Borromean windows of AABB and its parts, in hollow wells

Particles move in the three-dimensional continuum at zero total momentum, with H = Σkᵢpᵢ² + gΣxᵢⱼ v(rᵢⱼ), p = −i∇ and v(r) = −r² exp(−r). Here k = ħ²/2m is 1/3 for A and 1 for B, and x is 0.5 for AA, 1 for AB and 0 for BB. Like particles are bosons. For AAB, ABB and AABB, numbered as written, bound the critical g above which H has negative spectrum. Which can be bound while none of their parts is?

Bounds are rounded outwards (lower ones down, upper ones up), which can only narrow a proved window. The table's ratios come from the printed bounds, and are also rounded outwards.

Counting nodes at zero energy shows that p² + gv first binds at g₀ ∈ [0.21685, 0.21686]. So a pair binds at g₀(kᵢ + kⱼ)/x, which is in [0.2891, 0.2892] for AA and [0.2891, 0.2892] for AB.
If the kinetic energy T is at least Σaᵢⱼpᵢⱼ², with each pᵢⱼ conjugate to rᵢⱼ, then H ≥ 0 for g ≤ g₀ min(a/x). The naive shares (kᵢ + kⱼ)/(number of bodies − 1) drop each pair's overall motion, and Hall and Post's (kᵢ + kⱼ)(mᵢ + mⱼ)/Σm do not. Better still, take a simplex with squared edges Dᵢⱼ, put (Dⱼₗ − Dᵢₗ)/2Dᵢⱼ of each spectator's pₗ into pᵢⱼ, match T whenever pᵢ = −pⱼ and the rest vanish, and tune D until a is nearly proportional to x. Shares and their equations are exact rationals, used unrounded, and decimals of a/x are rounded down. In the other direction, a trial state has negative energy above g = ⟨T⟩/⟨−Σxv⟩.

AAB. For AA and AB, the naive a/x = (2/3, 2/3) gives 0.1445, and Hall and Post's (8/7, 16/21) gives 0.1652. Edges D₁₂ = 8 and D₁₃ = 11 give p₁₂ = (p₁ − p₂)/2 and p₁₃ = (p₁ − p₃)/2 + (3/22)p₂. Matching needs
a₁₂ + (32/121) a₁₃ = 2/3
(1/4) a₁₂ + (170/121) a₁₃ = 4/3
so T = (106/243) p₁₂² + (847/972) (p₁₃² + p₂₃²). Now a/x ≥ (0.8724, 0.8713), and nothing binds up to 0.1889. A Gaussian with ⟨r²⟩ ≈ (46.0, 60.0) has ⟨T⟩ ≤ 0.08677 and ⟨Σxv⟩ ≤ −0.3147, so its energy is negative from g = 0.2758.

ABB. For AB, the naive a/x = 2/3 gives 0.1445, and Hall and Post's 16/15 gives 0.2313. Edges D₁₂ = 35 and D₂₃ = 61 give p₁₂ = (p₁ − p₂)/2 + (13/35)p₃ and p₂₃ = (p₂ − p₃)/2. Matching needs
1.0165 a₁₂ + (1/4) a₂₃ ≈ 1.333
1.5188 a₁₂ + a₂₃ ≈ 2
so T ≈ 1.309 (p₁₂² + p₁₃²) + 0.01260 p₂₃². Now a/x ≥ 1.308, and nothing binds up to 0.2836. A Gaussian with ⟨r²⟩ ≈ (56.1, 97.9) has ⟨T⟩ ≤ 0.1054 and ⟨Σxv⟩ ≤ −0.2545, so its energy is negative from g = 0.4142.

AABB. For AA and AB, the naive a/x = (4/9, 4/9) gives 0.0963, and Hall and Post's (1, 2/3) gives 0.1445. Edges D₁₂ = 14, D₁₃ = 24 and D₃₄ = 38 give p₁₂ = (p₁ − p₂)/2, p₁₃ = (p₁ − p₃)/2 + (5/24)p₂ + (7/24)p₄ and p₃₄ = (p₃ − p₄)/2. Matching needs
a₁₂ + (49/144) a₁₃ = 2/3
(1/4) a₁₂ + (149/96) a₁₃ + (1/4) a₃₄ = 4/3
(361/144) a₁₃ + a₃₄ = 2
so T = (48/121) p₁₂² + (96/121) (p₁₃² + p₁₄² + p₂₃² + p₂₄²) + (4/363) p₃₄². Now a/x ≥ (0.7933, 0.7933), and nothing binds up to 0.1720. A Gaussian with ⟨r²⟩ ≈ (38.4, 60.7, 94.8) has ⟨T⟩ ≤ 0.1414 and ⟨Σxv⟩ ≤ −0.5605, so its energy is negative from g = 0.2523.

Sums of correlated Gaussians (their number and time in brackets) give upper bounds. A cluster also has negative spectrum once any part of it does, which gives the better upper bound 0.2892 for ABB (from AB). The last column is the critical g relative to the g at which one of the cluster's pairs first binds, so it is at most 1.
cluster | critical g ≥ | ≤, small basis | ≤, large basis | ratio
AAB | 0.1889 | 0.2266 (8, 0.2 s) | 0.2255 (32, 1.4 s) | [0.653, 0.781]
ABB | 0.2836 | 0.2907 (8, 0.1 s) | 0.2894 (32, 1.0 s) | [0.980, 1.000]
AABB | 0.1720 | 0.2108 (10, 0.4 s) | 0.2101 (48, 12 s) | [0.594, 0.727]
AAB is bound with no bound part for 0.2255 < g ≤ 0.2891. For ABB no window below the pair's 0.2891 is proved. AABB has negative spectrum before any pair does, but AAB is only excluded up to 0.1889, so which of them binds first is undecided.